An electron outside a charged metal sphere

The sphere has radius a = 7 and charge 1, and the electron has ℓ = 4. At height z, with the centrifugal term included, v = 0.25/z − 0.25/(z + 14) − 13.5/(z + 7)² + 1/(z + 7). In atomic units H = −½ d²/dz² + V on the continuum z > 0, with a hard wall at 0 and V = −v. Enclose E, the lowest level.

Bounds are rounded outwards (lower ones down, upper ones up). Gaps and percentages come from the printed numbers.

Near 0, v ≈ 0.25/z − 59/392, and far out v ≈ 1/(z + 7) − 10/(z + 7)² + 171.5/(z + 7)⁴.

The positive function ψ = z (z + 0.38)^(−0.1824) exp(−0.06z) has
  Hψ/ψ = V − 0.0018 + 0.54/z − 0.490944/(z + 0.38) − 0.10783488/(z + 0.38)².
Interval arithmetic shows that this exceeds −0.0239 everywhere, so by Barta's theorem E does too.
Some values, each from the unrounded v:
z | z·v | V | Hψ/ψ
0.5 | 0.188 | −0.376 | 0.00497
2 | 0.108 | −0.0538 | −0.0109
4 | 0.112 | −0.0279 | −0.0125
9 | 0.240 | −0.0267 | −0.0220
10 | 0.267 | −0.0267 | −0.0228
20 | 0.473 | −0.0237 | −0.0228
30 | 0.595 | −0.0198 | −0.0199
40 | 0.671 | −0.0168 | −0.0173
90 | 0.832 | −0.00925 | −0.0105

Temple's E ≥ ⟨H⟩ − variance/(ρ − ⟨H⟩) needs a floor ρ under all but one level. Counting nodes in a staircase below V gives ρ = −0.01523. The trial φ = z (1 − 0.173z)exp(−0.077z) has Hφ = z (0.0136435 + 0.0005128585z)exp(−0.077z) + (V + 0.25/z)φ, so ⟨H⟩ ≈ 0.00120 − 0.01870 = −0.01750, the first term being kinetic, with variance 1.97e-5. Subtracting 1.97e-5/0.00227 gives E ≥ −0.0262.

Lehmann's and Ritz's bounds from z (1 + (α − 0.25)z)exp(−αz), with a geometric sequence of α chosen afresh in each row. The moments (uncertified) are Ritz's, and the variance is that of the mixture with the highest Temple bound. Gaps are relative to the binding at the best upper bound.
functions | first α | ratio | ⟨z⟩ | ⟨v⟩ | variance | lower | upper | gap/binding | seconds, given the α
1 | 0.077 | – | 35.7 | 0.0187 | 2.0e-5 | −0.0262 | −0.0174 | 0.41 | 0.01
2 | 0.17 | 1.5 | 16.7 | 0.0250 | 2.7e-6 | −0.02183 | −0.02140 | 0.020 | 0.02
3 | 0.15 | 1.5 | 17.6 | 0.0246 | 5.5e-7 | −0.021509 | −0.021421 | 0.0041 | 0.02
5 | 0.1 | 1.5 | 17.3 | 0.0247 | 3.3e-8 | −0.0214341 | −0.0214305 | 1.7e-4 | 0.02
8 | 0.09 | 1.3 | 17.3 | 0.0247 | 3.0e-9 | −0.02143155 | −0.02143111 | 2.1e-5 | 0.03
12 | 0.1 | 1.2 | 17.3 | 0.0247 | 7.8e-12 | −0.0214311319 | −0.0214311306 | 6.1e-8 | 0.04

So −0.0214311319 ≤ E ≤ −0.0214311306. Half of the variance comes from z < 5.0 with one function, and from z < 4.1 with 12. Relative to the binding energy, the earlier lower bound falls short of the best upper one by 12% (Barta). The state is bound by about 583 meV, 0.92 nm above the wall on average.

Varying a:
a | lower | upper
2.45 | −0.020041 | −0.020038
4.9 | −0.020375 | −0.020374
7 | −0.021432 | −0.021431
9.8 | −0.024886 | −0.024885
19.6 | −0.033936 | −0.033935